Boundary terms in a cluster bound for the spinless model with two repulsions on the sawtooth chain at n = 1/2

Spinless fermions move on an infinite one-dimensional lattice with sites A and B in each cell. Each cell's bonds, with the far end's cell offset in brackets, are of five types:
  α (base): A–A(1), with t = 1, V = 2
  β (teeth): A–B, B–A(1), with t = 0.7, V = 1.4
  γ (farther pairs): A–B(1), B–A(2), with t = 0, V = 0.5
  δ (farther pairs): B–B(1), with t = 0, V = 0.5
  ζ (farther pairs): A–A(2), with t = 0, V = 0.5
Coordination numbers are 8 for A, and 6 for B.

  H = Σ_bonds [−t T_ij + V q_i q_j],

with T_ij = c†_i c_j + h.c. and q_i = n_i − ½. There are n = 1/2 fermions per site, or 1 per cell, and e is the ground-state energy per site.

Take the cluster A0 B0 A1 B1 A2 B2, with sites numbered 1 to 6 in that order. Sites are named by position, so B1 is site B of cell 1. Which equalities between the means of equivalent operators raise its lower bound on e most, starting from equal weights?

Bounds are rounded outwards (lower ones down, upper ones up). Gaps and percentages come from the printed numbers.

Averaging a ground state over the lattice's symmetries keeps its energy and gives equivalent terms equal means. So if a cluster operator h has the same total coefficient, for each type of term, as one cell of H − μ Σ q_i, then 2e = ⟨h⟩, which is at least the lowest level λ of h over all sectors of particle number. Each bound has its own best μ, and a cluster's means refer to a mixture of the lowest states of h with the right density. The cluster has the bonds α 13 35, β 12 23 34 45 56, γ 14 25 36, δ 24 46, ζ 15. Equal weights give
  h = −0.5(T_13 + T_35) − 0.28(T_12 + T_23 + T_34 + T_45 + T_56) + (q_1 q_3 + q_3 q_5) + 0.56(q_1 q_2 + q_2 q_3 + q_3 q_4 + q_4 q_5 + q_5 q_6) + (1/3)(q_1 q_4 + q_2 q_5 + q_3 q_6) + 0.25(q_2 q_4 + q_4 q_6) + 0.5 q_1 q_5 − μ[(1/3)(q_1 + q_2 + q_3 + q_4 + q_5 + q_6)],
and e ≥ −0.8742 at μ ≈ 0.00. The largest sector has 20 states. Some of the means that should agree are (uncertified)
  T_13 0.578, T_35 0.505;
  q_1 q_3 −0.092, q_3 q_5 −0.073;
  T_12 0.771, T_23 0.345, T_34 0.507, T_45 0.494, T_56 0.674;
  q_1 q_2 −0.148, q_2 q_3 −0.006, q_3 q_4 −0.068, q_4 q_5 −0.055, q_5 q_6 −0.125;
  q_1 −0.019, q_3 −0.078, q_5 −0.029;
  q_2 −0.171, q_4 0.056, q_6 0.241.

Upper bounds come from trial states. Uncorrelated sites, filled at random, have energy 0. A Hartree–Fock state with about equal densities on equivalent sites gives e ≤ −0.7507. A matrix-product state of bond dimension 16 gives e ≤ −0.7547. A gap is the distance from a lower bound to −0.7547, relative to the energy 0.7547 gained over the uncorrelated sites.

If operators F and G are equivalent in the lattice, a multiple of F − G may be added to h, and the best one forces ⟨F⟩ = ⟨G⟩. For the five types of operator whose means disagree most, among simple ones on up to three orbitals, imposing just the most violated relation gives
  T_12 − T_23, with mean 0.426: e ≥ −0.8419;
  q_6 − q_2, with mean 0.412: e ≥ −0.8527;
  q_6 T_45 − q_2 T_34, with mean 0.313: e ≥ −0.8472;
  q_6 T_34 − q_2 T_45, with mean 0.244: e ≥ −0.8532;
  q_6 T_35 − q_2 T_35, with mean 0.195: e ≥ −0.8650.
Each step below makes such trials and keeps the best, reoptimizing all coefficients. An arrow is a translation, and ~ another symmetry.
step | F | G | their sites | ⟨F⟩, ⟨G⟩ before | both after | lower bound | its rise as a share of the starting gap
1 | T_12 | T_23 | A0 B0 ~ B0 A1 | 0.771, 0.345 | 0.556 | −0.8419 | 27%
2 | T_56 | T_34 | A2 B2 → A1 B1 | 0.726, 0.334 | 0.445 | −0.8221 | 17%
3 | q_6 T_34 | q_2 T_45 | B2 A1 B1 ~ B0 B1 A2 | 0.179, −0.227 | 0.061 | −0.8006 | 18%
4 | T_45 | T_23 | B1 A2 → B0 A1 | 0.697, 0.453 | 0.525 | −0.7934 | 6.0%
5 | q_5 T_34 | q_1 T_23 | A2 A1 B1 ~ A0 B0 A1 | −0.096, −0.173 | −0.123 | −0.7914 | 1.7%
6 | T_36 | T_14 | A1 B2 → A0 B1 | −0.033, −0.199 | −0.049 | −0.7904 | 0.8%
7 | q_3 q_4 | q_5 q_6 | A1 B1 → A2 B2 | −0.065, −0.108 | −0.068 | −0.7881 | 1.9%
8 | q_6 T_35 | q_2 T_35 | B2 A1 A2 ~ B0 A1 A2 | 0.054, −0.013 | 0.036 | −0.7870 | 0.9%
9 | q_5 | q_1 | A2 → A0 | −0.018, −0.061 | −0.023 | −0.7857 | 1.1%
10 | q_5 T_26 | q_3 T_26 | A2 B0 B2 ~ A1 B0 B2 | −0.006, −0.023 | −0.015 | −0.7855 | 0.2%
11 | q_4 T_25 | q_2 T_14 | B1 B0 A2 ~ B0 A0 B1 | 0.131, 0.120 | 0.127 | −0.7853 | 0.2%
12 | q_4 T_15 | q_2 T_15 | B1 A0 A2 ~ B0 A0 A2 | −0.014, −0.021 | −0.018 | −0.7853 | 0%

At step 2 the largest mismatch, 0.488 between T_24 and T_46, would have gained 0.0028, against 0.0198 for the one kept. Steps 3, 5, 6, 8, 10, 11 and 12 bring in operators that h did not contain. Rounded to three decimals, the final certificate, at μ = 0.072, adds to h
  0.234(T_12 − T_23) + 0.242(T_56 − T_34) + 0.088(q_6 T_34 − q_2 T_45) + 0.137(T_45 − T_23) − 0.006(q_5 T_34 − q_1 T_23) + 0.019(T_36 − T_14) + 0.352(q_3 q_4 − q_5 q_6) + 0.103(q_6 T_35 − q_2 T_35) + 0.057(q_5 − q_1) + 0.059(q_5 T_26 − q_3 T_26) + 0.101(q_4 T_25 − q_2 T_14) + 0.025(q_4 T_15 − q_2 T_15).
With 0, 1, 2, … fermions the lowest levels are about 1.77, −0.97, −1.571, −1.571, −1.571, −0.96, 1.63. The proved minimum gives e ≥ −1.5710/2 = −0.7855. A separate certificate, not shown, has less rounded coefficients, and its own minimum over all particle numbers gives −0.7853.

Optimizing the weights of H's terms imposes 17 relations and gives −0.7852. Whole families add next to nothing to that. The trials were of T_ij, q_k T_ij and q_k q_i q_j, alone and in combination.

The gap 0.0305 of the best bound splits among the terms of H by the difference of their uncertified means:
term | coefficient per site | mean in the bound | in the best trial state | part of the gap
T_ij on α bonds | −0.5 | 0.468 | 0.416 | 0.026
q_i q_j on α bonds | 1 | −0.058 | −0.052 | 0.006
T_ij on β bonds | −0.7 | 0.526 | 0.538 | −0.008
q_i q_j on β bonds | 1.4 | −0.072 | −0.076 | −0.006
q_i q_j on γ bonds | 0.5 | 0.010 | −0.004 | −0.007
q_i q_j on δ bonds | 0.25 | −0.058 | −0.045 | 0.003
q_i q_j on ζ bonds | 0.25 | −0.058 | 0.008 | 0.017

Result: −0.7852 ≤ e ≤ −0.7547, a gap of 4.0%. The lower bound comes from optimizing the weights of H's terms, by a separate certificate that is not shown.